The transverse-field Ising model on a 9-site fragment of the triangular lattice, at Γ = 1

With Pauli matrices on 9 sites, H = C − Γ Σ Xᵢ and C = Σ J ZᵢZⱼ over 12 bonds:
J = 2 on 3–4, 3–5, 6–7
J = 1 on 2–3, 2–4, 6–8, 7–8
J = −1 on 1–2, 4–5, 5–6, 5–7, 8–9
Bound the lowest energy E₀.

Bounds are rounded outwards (lower ones down, upper ones up), and the values g(b) are rounded down before they are summed. Errors come from the printed bounds.

C is least, −9, in 20 configurations, such as {1,2,4,5,6,7} down, which frustrates 2–4, 6–7. So −9 − 9×1 = −18 ≤ E₀ ≤ −9. Give each site half of its bonds' energy, of size at most ½Σ|J|. Xᵢ anticommutes with that, so E₀ ≥ −2×√(1² + 0.5²) − 2×√(1² + 1.5²) − 3×√(1² + 2²) − 2×√(1² + 2.5²) ≥ −17.935. That ignores frustration. Sharing out only 0.4C, and bounding the rest by C's minimum, E₀ ≥ −0.6×9 − 2×√(1² + 0.2²) − 2×√(1² + 0.6²) − 3×√(1² + 0.8²) − 2×√(1² + 1²) ≥ −16.443.

No off-diagonal element is positive, so E₀ ≥ min Hψ/ψ over configurations, for any ψ > 0 (Barta). Take ψ = r^(C/2) with r = 0.707. If flipping site i raises C by 2bᵢ, then Hψ/ψ = Σ g(bᵢ) with g(b) = −b/2 − 0.707ᵇ, which is at least −2.677 at b = 5, −2.25 at 4, −1.854 at 3, −1.5 at 2, −1.207 at 1, −1 at 0, −0.915 at −1, −1.001 at −2, −1.33 at −3, −2.003 at −4, −3.162 at −5. The worst configuration at each value of C:
C | configurations | down spins of the worst | Hψ/ψ
−9 | 20 | {1,2,4,5,6,7} | 2g(5) + g(3) + g(2) + 3g(1) + 2g(0) ≥ −14.329
−7 | 40 | {2,4,5,6,7} | 2g(5) + g(3) + g(2) + g(1) + 2g(0) + 2g(−1) ≥ −13.745
−5 | 38 | {3} | 2g(5) + g(2) + 3g(1) + g(−1) + 2g(−2) ≥ −13.392
−3 | 66 | {1,2,4…8} | 2g(5) + g(2) + 2g(1) + g(−1) + 2g(−2) + g(−3) ≥ −13.515
−1 | 96 | {1,2,4,5} | g(5) + g(2) + 4g(1) + g(−1) + 2g(−4) ≥ −13.926
1 | 88 | {3,6,7,8} | g(5) + g(2) + 3g(1) + g(−1) + g(−3) + 2g(−4) ≥ −14.049
3 | 68 | {1,3,6,7,8} | g(5) + g(2) + g(1) + 3g(−1) + g(−3) + 2g(−4) ≥ −13.465
5 | 44 | {1,2,3,5} | g(2) + 3g(1) + 2g(−1) + 2g(−4) + g(−5) ≥ −14.119
7 | 28 | {4,6,7,8} | g(2) + 2g(1) + 2g(−1) + g(−3) + 2g(−4) + g(−5) ≥ −14.242
9 | 16 | {1…5} | 2g(1) + 2g(−1) + g(−2) + g(−3) + 2g(−4) + g(−5) ≥ −13.743
11 | 6 | {2,3,4,5} | g(1) + 2g(−1) + g(−2) + 2g(−3) + 2g(−4) + g(−5) ≥ −13.866
13 | 2 | {1,6,7,8} | 2g(−1) + g(−2) + 3g(−3) + 2g(−4) + g(−5) ≥ −13.989
So Barta's bound is E₀ ≥ −14.329.

The eigenvector certifies −13.23742 ≤ E₀ ≤ −13.23741. It has mean X ≈ 0.70, and weight ≈ 0.45 on the 20 minima of C. Optimized Barta and Rayleigh bounds, with sizes counted after symmetry, and errors from that upper end relative to the 4.23741 that it gains below −9:
  log ψ ∝ C (1 parameter): −14.321 (26%) and −13.122 (2.7%)
  a weight per bond (10 parameters): −13.571 (7.9%) and −13.189 (1.1%)
  + ZᵢZⱼ at distance 2 (17 parameters): −13.424 (4.4%) and −13.222 (0.36%)
  + all ZᵢZⱼ (29 parameters): −13.367 (3.1%) and −13.2312 (0.15%)
  + any function of each bᵢ (36 parameters, 0.1 s): −13.279 (0.98%) and −13.2354 (0.047%)
Minimizing ⟨H⟩ subject only to ⟨O†O⟩ ≥ 0 needs no enumeration. It gives −13.636 (9.4%; 95 moments) with O spanned by 1 and single Paulis, −13.603 (8.6%; 187 moments) with bond ZZ too and −13.2428 (0.13%; 985 moments, 0.4 s) with all bond strings.

The two simple lower bounds at other fields, each retuned, with wC shared out among the sites and the rest bounded by C's minimum:
Γ | w | anticommutation ≥ | r | Barta ≥ | E₀ ≤
0.25 | 0.1 | −10.87 | 0.52 | −10.02 | −9.56
3 | 1 | −31.42 | 0.8592 | −29.66 | −28.68
10 | 1 | −91.46 | 0.9521 | −90.92 | −90.51